The order of the low levels of LiHeH⁴⁺ (triangle with sides R and 3R/2 at 120°, R = 1.25 bohr)

Two electrons move in the continuum around fixed nuclei: Li is a distance R from H and He is 3R/2 from it, at an angle of 120°, where R = 1.25. In atomic units Ĥ = h₁ + h₂ + 1/r₁₂, with h = −∇²/2 − 3/r_Li − 1/r_H − 2/r_He. Energies omit the nuclear repulsion, 3/1.25 + 2/1.875 + 6/2.724 ≈ 5.669. The point group is Cs, with Li at (1.08, 0, 0), H at (0, −0.63, 0) and He at (−1.62, 0.31, 0). Levels are numbered 1¹A′, 2¹A′, … in each sector. How much of their order can be proved?

Bounds are rounded outwards (lower ones down, upper ones up). Gaps come from the printed numbers.

The states of h below −0.904 are counted by the eigenvalues above 1 of its Birman–Schwinger kernel. Expanding that in 1950 Sturmians, with a bound on the rest, shows that eigenvalue number 28 is at most 0.993, so there are only 27: 18×a′ + 9×a″. Gaussian orbitals |i⟩ approximate those, and 5×a′ + 2×a″ more allow for correlation. Bounds on their residuals prove h ≥ Σ eᵢ|i⟩⟨i| − 0.904(1 − P), where P projects on all 34. These are the main ones used below, with their radius about the centre of charge, their mean inverse distance from each kind of centre (which shows where they sit) and their e:

orbital | √⟨r²⟩ | ⟨1/r_Li⟩ | ⟨1/r_H⟩ | ⟨1/r_He⟩ | e
1a′ | 1.18 | 2.98 | 0.84 | 0.37 | −6.089
2a′ | 1.60 | 0.49 | 0.74 | 1.69 | −3.758
3a′ | 1.41 | 0.84 | 1.32 | 0.89 | −3.104
4a′ | 1.65 | 0.81 | 0.67 | 0.51 | −2.498
1a″ | 1.7 | 0.80 | 0.69 | 0.42 | −2.492
5a′ | 2.3 | 0.82 | 0.50 | 0.31 | −2.151

Without repulsion a configuration has its bare energy, the sum of its e. A state with an electron outside P is only known to lie above −6.089 − 0.904 = −6.993, a ceiling on every bound from these orbitals. Bazley's projection restores part of the repulsion: by Cauchy–Schwarz, 1/r₁₂ is at least the operator that is (Q r₁₂ Q)⁻¹ on a set Q of configurations and 0 elsewhere, so that replacement lowers every level. Here Q holds all 1156 products, and the true Ĥ in the same space gives upper bounds (29 s). Each gap is relative to the level's distance below the one-electron ion at −6.058.

level | leading configuration (uncertified) | its bare energy | lower | upper | gap
1¹A′ | (1a′)² 95% | −6.089 − 6.089 = −12.178 | −10.615 | −10.414 | 4.6%
1³A′ | 1a′ 2a′ 97% | −6.089 − 3.758 = −9.847 | −9.418 | −9.377 | 1.2%
2¹A′ | 1a′ 2a′ 94% | −6.089 − 3.758 = −9.847 | −9.402 | −9.355 | 1.4%
2³A′ | 1a′ 3a′ 95% | −6.089 − 3.104 = −9.193 | −8.534 | −8.483 | 2.1%
3¹A′ | 1a′ 3a′ 89% | −6.089 − 3.104 = −9.193 | −8.418 | −8.324 | 4.1%
1³A″ | 1a′ 1a″ 91% | −6.089 − 2.492 = −8.581 | −7.939 | −7.895 | 2.4%
3³A′ | 1a′ 4a′ 92% | −6.089 − 2.498 = −8.587 | −7.938 | −7.889 | 2.7%
1¹A″ | 1a′ 1a″ 84% | −6.089 − 2.492 = −8.581 | −7.900 | −7.844 | 3.1%
4¹A′ | 1a′ 4a′ 86% | −6.089 − 2.498 = −8.587 | −7.889 | −7.822 | 3.8%
4³A′ | 1a′ 5a′ 91% | −6.089 − 2.151 = −8.240 | −7.646 | −7.600 | 3.0%
5¹A′ | 1a′ 5a′ 77% | −6.089 − 2.151 = −8.240 | −7.594 | −7.530 | 4.3%

The same calculation puts every other level at −7.527 or above, so exactly 6·1 + 5·3 = 21 states lie lower, counting each level's spin and spatial degeneracy. The proved order is 1¹A′ < {1³A′, 2¹A′} < 2³A′ < 3¹A′ < {1³A″, 3³A′, 1¹A″, 4¹A′} < 4³A′ < 5¹A′, with chains of overlapping enclosures in braces. Within braces, 1³A″ lies below 4¹A′.

Separate Temple–Lehmann bounds with correlated Gaussians narrow 1¹A′ to [−10.4263654, −10.4263291], 1³A′ to [−9.378142, −9.378033], 2¹A′ to [−9.35699, −9.35666] and 1³A″ to [−7.89875, −7.89764]. That sharpens the order to 1¹A′ < 1³A′ < 2¹A′ < 2³A′ < 3¹A′ < {3³A′, 1¹A″, 1³A″, 4¹A′} < 4³A′ < 5¹A′. Within braces, 1³A″ lies below 4¹A′.

Where one configuration makes up at least half of both a triplet and a singlet of the same symmetry, the best of these enclosures test Hund's rule. The means are those of the pure configuration in each spin:

configuration | levels | ⟨r₁₂⟩ | ⟨1/r₁₂⟩ | singlet − triplet | lower level
1a′ 2a′ | 1³A′, 2¹A′ | 2.44, 2.42 | 0.459, 0.499 | [0.021043, 0.021482] | triplet
1a′ 3a′ | 2³A′, 3¹A′ | 1.81, 1.71 | 0.683, 0.855 | [0.065, 0.210] | triplet
1a′ 1a″ | 1³A″, 1¹A″ | 1.67, 1.57 | 0.720, 0.837 | [−0.00236, 0.05475] | undecided
1a′ 4a′ | 3³A′, 4¹A′ | 1.68, 1.58 | 0.723, 0.847 | [0.000, 0.116] | undecided
1a′ 5a′ | 4³A′, 5¹A′ | 1.82, 1.77 | 0.652, 0.788 | [0.006, 0.116] | triplet